Three qubits on a chain with antisymmetric exchange, and one mode with tilted coupling

With Pauli matrices X, Y, Z and an untruncated oscillator a, in units of a's quantum,
H = 0.25(Z₁ + Z₂ + Z₃) − 0.5(X₁Z₂ − Z₁X₂ + X₂Z₃ − Z₂X₃) + a†a + (0.6(X₁ − X₂ + X₃) + 0.3(Z₁ − Z₂ + Z₃))(a + a†).
Bound the ground energy E from below, by sums of squares and by constraints on the ground state's moments.

Bounds are rounded outwards (lower ones down, upper ones up). Gaps and percentages come from the printed numbers.

H is real. A Ritz state with up to 20 quanta gives E ≤ −4.28484555, which is S ≈ 2.66 below the uncoupled level at −1.623. Dropping the square A†A with A = 0.6(X₁ − X₂ + X₃) + 0.3(Z₁ − Z₂ + Z₃) + a leaves −1.35 + 0.25(Z₁ + Z₂ + Z₃) + 0.72(X₁X₂ − X₁X₃ + X₂X₃) − 0.14(X₁Z₂ + X₂Z₃) + 0.86(Z₁X₂ + Z₂X₃) + 0.18(Z₁Z₂ − Z₁Z₃ + Z₂Z₃) − 0.36(X₁Z₃ + Z₁X₃), so E ≥ −4.3410, a gap of 0.021 S.

Any other squares A†A may be dropped too, if what remains acts on the qubits alone. Letting A combine a, a† and qubit operators of the same symmetry gives −4.2875, closing 95% of that gap. Further terms in A, the best pair first, with the runners-up in brackets:
X₁a and X₁a†: −4.28574, 98% closed (in their place, the pair with X₁X₃a would reach about −4.28617 and that with X₁X₂a −4.28631).
iY₁a and iY₁a†: −4.284907, 99.9% closed (in their place, the pair with Z₁a would reach about −4.284907 and that with iY₁X₃a −4.285184).

Allowing every A that is linear in the oscillator is the same as minimizing ⟨H⟩ over moments of degree 2 with all ⟨A†A⟩ ≥ 0, and gives −4.28484595. An eigenstate also has ⟨[H, O]⟩ = 0.
A ground state has ⟨O†[H, O]⟩ ≥ 0 as well, since O cannot lower its energy. One case limits the fourth moment:
O = a²: ⟨1.2(X₁a†²a − X₂a†²a + X₃a†²a) + 0.6(Z₁a†²a − Z₂a†²a + Z₃a†²a) + 2a†²a²⟩ ≤ 0.

In the table O runs over the products whose commutator fits the degree, and ⟨Oᵢ†[H, Oⱼ]⟩ is a positive matrix. A row keeps the bound from a subset of its constraints if that came out higher.
constraints | moments | lower bound | gap/S | time
degree 2: squares | 199 | −4.28484595 | 1.5e-7 | 40 ms
and [H, O] | 199 | −4.28484561 | 2.3e-8 | 60 ms
and O†[H, O] | 199 | −4.28484561* | 2.3e-8 | 0.3 s
degree 4: squares alone | 491 | −4.28484595 | 1.5e-7 | 0.3 s
and O†[H, O] for O = a² | 491 | −4.28484576 | 7.9e-8 | 0.4 s
and [H, O] | 491 | −4.28484559 | 1.5e-8 | 0.5 s
and O†[H, O] | 491 | −4.28484559* | 1.5e-8 | 9 s
*Proved, but the solver was too inaccurate to tell whether these constraints give more.
Squares of degree 4 alone gain nothing, as their quartic terms cannot cancel. The solver's residuals are bounded with the ground state's ‖aᵏψ‖ ≤ 2.7ᵏ, which follows from taking those powers for O. Maximizing ⟨H⟩ under the last row's constraints gives E ≤ −4.05 with no trial state.

With ⟨H⟩ held below the Ritz bound, the sixth row encloses these moments of the equal mixture of ground states:
moment | first row's optimum (uncertified) | proved
⟨Z₁⟩ | −0.668 | [−0.6680, −0.6679]
⟨Z₂⟩ | 0.368 | [0.3683, 0.3684]
⟨Z₃⟩ | −0.349 | [−0.3493, −0.3492]
⟨X₁Z₂⟩ | −0.250 | [−0.2499, −0.2498]
⟨Z₁X₂⟩ | −0.612 | [−0.6120, −0.6119]
⟨X₂Z₃⟩ | −0.323 | [−0.3234, −0.3233]
⟨Z₂X₃⟩ | −0.344 | [−0.3444, −0.3443]
⟨X₁a⟩ | −1.486 | [−1.4862, −1.4861]
⟨Z₁a⟩ | −1.301 | [−1.3010, −1.3009]